Uncertainty principles compared for a Coulomb-plus-cubic potential in three dimensions

(a) A particle in three dimensions has H = −∇² + V with V = r³/4 + 1/r (ħ²/2m = 1). E₀ is its lowest energy with angular momentum ℓ = 3. Find which inequalities for the kinetic energy T bound E₀, and how well.
(b) As in (a), with V = r³/2 + 1/r.
(c) As in (a), with V = 2r³ + 1/r.

Bounds are rounded outwards (lower ones down, upper ones up). Gaps and percentages come from the rounded numbers as printed.

(a) Writing ψ = r³Yf(r), with Y a spherical harmonic, makes f a radial function in 9 dimensions, with ∇²f = f″ + 8f′/r and weight r⁸.

The radial field r^q has divergence (q + 8)r^(q − 1), so Cauchy–Schwarz gives 4T⟨r^(2q)⟩ ≥ (q + 8)²⟨r^(q − 1)⟩². The power means ⟨r^k⟩^(1/k) grow with k.

Hardy, q = −1. T ≥ (49/4)⟨1/r²⟩, so H ≥ U = r³/4 + 1/r + 49/(4r²), and
  r²(U − 11/2) = r⁵/4 − 11r²/2 + r + 49/4 = (r − 2)²(r³/4 + r² + 3r + 3/2) + (r − 5/2)² ≥ 0
gives E₀ ≥ 11/2 = 5.5.

Coulomb, q = 0. With s = 1/⟨1/r⟩, T ≥ 16/s², while ⟨r³⟩ ≥ s³ and ⟨1/r⟩ = 1/s. So ⟨H⟩ ≥ F = s³/4 + 1/s + 16/s², and
  s²(F − 51/8) = s⁵/4 − 51s²/8 + s + 16 = s(s − 13/6)²(s²/4 + 13s/12 + 169/48) + (205/54)(s − 41/20)² + 7s/192 + 199/4320 ≥ 0
gives E₀ ≥ 51/8 = 6.375.

Heisenberg, q = 1. With s = √⟨r²⟩, T ≥ 81/(4s²), while ⟨r³⟩ ≥ s³ and ⟨1/r⟩ ≥ 1/s. So ⟨H⟩ ≥ F = s³/4 + 1/s + 81/(4s²), and
  s²(F − 36/5) = s⁵/4 − 36s²/5 + s + 81/4 = (s − 9/4)²(s³/4 + 4096s²/3645 + 304s/81 + 4) + 37s⁴/29160 + 329s³/8640 ≥ 0
gives E₀ ≥ 36/5 = 7.2.

Upper bound. The mean energy of any trial state is at least E₀. The state f = e^(−a²r²/2) has ⟨rⁿ⁺²⟩/⟨rⁿ⟩ = (n + 9)/(2a²) and ⟨r⟩ = 128/(35√π·a), and kinetic energy 9a²/2. So ⟨H⟩ = 9a²/2 + 32/(7√π·a³) + 32a/(35√π), which has a minimum near a = 0.959, and a = 24/25 gives E₀ ≤ 2592/625 + 15625/(3024√π) + 768/(875√π) < 7.558.

So 7.200 ≤ E₀ ≤ 7.558, a gap of 5.7% of the height above the bottom of the well (6.30). Numerically (uncertified) E₀ ≈ 7.5415. On the same scale the lower bounds 5.500, 6.375 and 7.200 miss it by 32%, 19% and 5.4%, and the upper by 0.26%.

(b) Hardy, q = −1. T ≥ (49/4)⟨1/r²⟩, so H ≥ U = r³/2 + 1/r + 49/(4r²), and
  r²(U − 43/6) = r⁵/2 − 43r²/6 + r + 49/4 = (r − 9/5)²(r³/2 + 9r²/5 + 243r/50 + 1873/750) + 2(r − 1439/1000)² + 8599/500000 ≥ 0
gives E₀ ≥ 43/6 > 7.166.

Coulomb, q = 0. With s = 1/⟨1/r⟩, T ≥ 16/s², while ⟨r³⟩ ≥ s³ and ⟨1/r⟩ = 1/s. So ⟨H⟩ ≥ F = s³/2 + 1/s + 16/s², and
  s²(F − 25/3) = s⁵/2 − 25s²/3 + s + 16 = s(s − 11/6)²(s²/2 + 11s/6 + 121/24) + (431/108)(s − 2)² + 5s/288 + 1/27 ≥ 0
gives E₀ ≥ 25/3 > 8.333.

Heisenberg, q = 1. With s = √⟨r²⟩, T ≥ 81/(4s²), while ⟨r³⟩ ≥ s³ and ⟨1/r⟩ ≥ 1/s. So ⟨H⟩ ≥ F = s³/2 + 1/s + 81/(4s²), and
  s²(F − 19/2) = s⁵/2 − 19s²/2 + s + 81/4 = s(s − 23/12)²(s²/2 + 23s/12 + 529/96) + (3959/864)(s − 21/10)² + 139s/69120 + 409/9600 ≥ 0
gives E₀ ≥ 19/2 = 9.5.

Upper bound. The state f = e^(−a²r²/2) has ⟨rⁿ⁺²⟩/⟨rⁿ⟩ = (n + 9)/(2a²) and ⟨r⟩ = 128/(35√π·a), and kinetic energy 9a²/2. So ⟨H⟩ = 9a²/2 + 64/(7√π·a³) + 32a/(35√π), which has a minimum near a = 1.10, and a = 11/10 gives E₀ ≤ 1089/200 + 64000/(9317√π) + 176/(175√π) < 9.888.

So 9.500 ≤ E₀ ≤ 9.888, a gap of 4.6% of the height above the bottom of the well (8.39). Numerically (uncertified) E₀ ≈ 9.8675. On the same scale the lower bounds 7.166, 8.333 and 9.500 miss it by 32%, 18% and 4.4%, and the upper by 0.24%.

(c) Hardy, q = −1. T ≥ (49/4)⟨1/r²⟩, so H ≥ U = 2r³ + 1/r + 49/(4r²), and
  r²(U − 99/8) = 2r⁵ − 99r²/8 + r + 49/4 = (r − 4/3)²(2r³ + 16r²/3 + 32r/3 + 829/264) + (1024/297)(r − 89/64)² ≥ 0
gives E₀ ≥ 99/8 = 12.375.

Coulomb, q = 0. With s = 1/⟨1/r⟩, T ≥ 16/s², while ⟨r³⟩ ≥ s³ and ⟨1/r⟩ = 1/s. So ⟨H⟩ ≥ F = 2s³ + 1/s + 16/s², and
  s²(F − 143/10) = 2s⁵ − 143s²/10 + s + 16 = (s − 7/5)²(2s³ + 28s²/5 + 294s/25 + 1663/250) + (s − 214/125)² + 973/31250 ≥ 0
gives E₀ ≥ 143/10 = 14.3.

Heisenberg, q = 1. With s = √⟨r²⟩, T ≥ 81/(4s²), while ⟨r³⟩ ≥ s³ and ⟨1/r⟩ ≥ 1/s. So ⟨H⟩ ≥ F = 2s³ + 1/s + 81/(4s²), and
  s²(F − 49/3) = 2s⁵ − 49s²/3 + s + 81/4 = (s − 3/2)²(2s³ + 6s² + 27s/2 + 71/48) + (147/16)(s − 19/14)² ≥ 0
gives E₀ ≥ 49/3 > 16.333.

Upper bound. The state f = e^(−a²r²/2) has ⟨rⁿ⁺²⟩/⟨rⁿ⟩ = (n + 9)/(2a²) and ⟨r⟩ = 128/(35√π·a), and kinetic energy 9a²/2. So ⟨H⟩ = 9a²/2 + 256/(7√π·a³) + 32a/(35√π), which has a minimum near a = 1.46, and a = 36/25 gives E₀ ≤ 5832/625 + 62500/(5103√π) + 1152/(875√π) < 16.985.

So 16.333 ≤ E₀ ≤ 16.985, a gap of 4.4% of the height above the bottom of the well (14.9). Numerically (uncertified) E₀ ≈ 16.9428. On the same scale the lower bounds 12.375, 14.300 and 16.333 miss it by 31%, 18% and 4.1%, and the upper by 0.28%.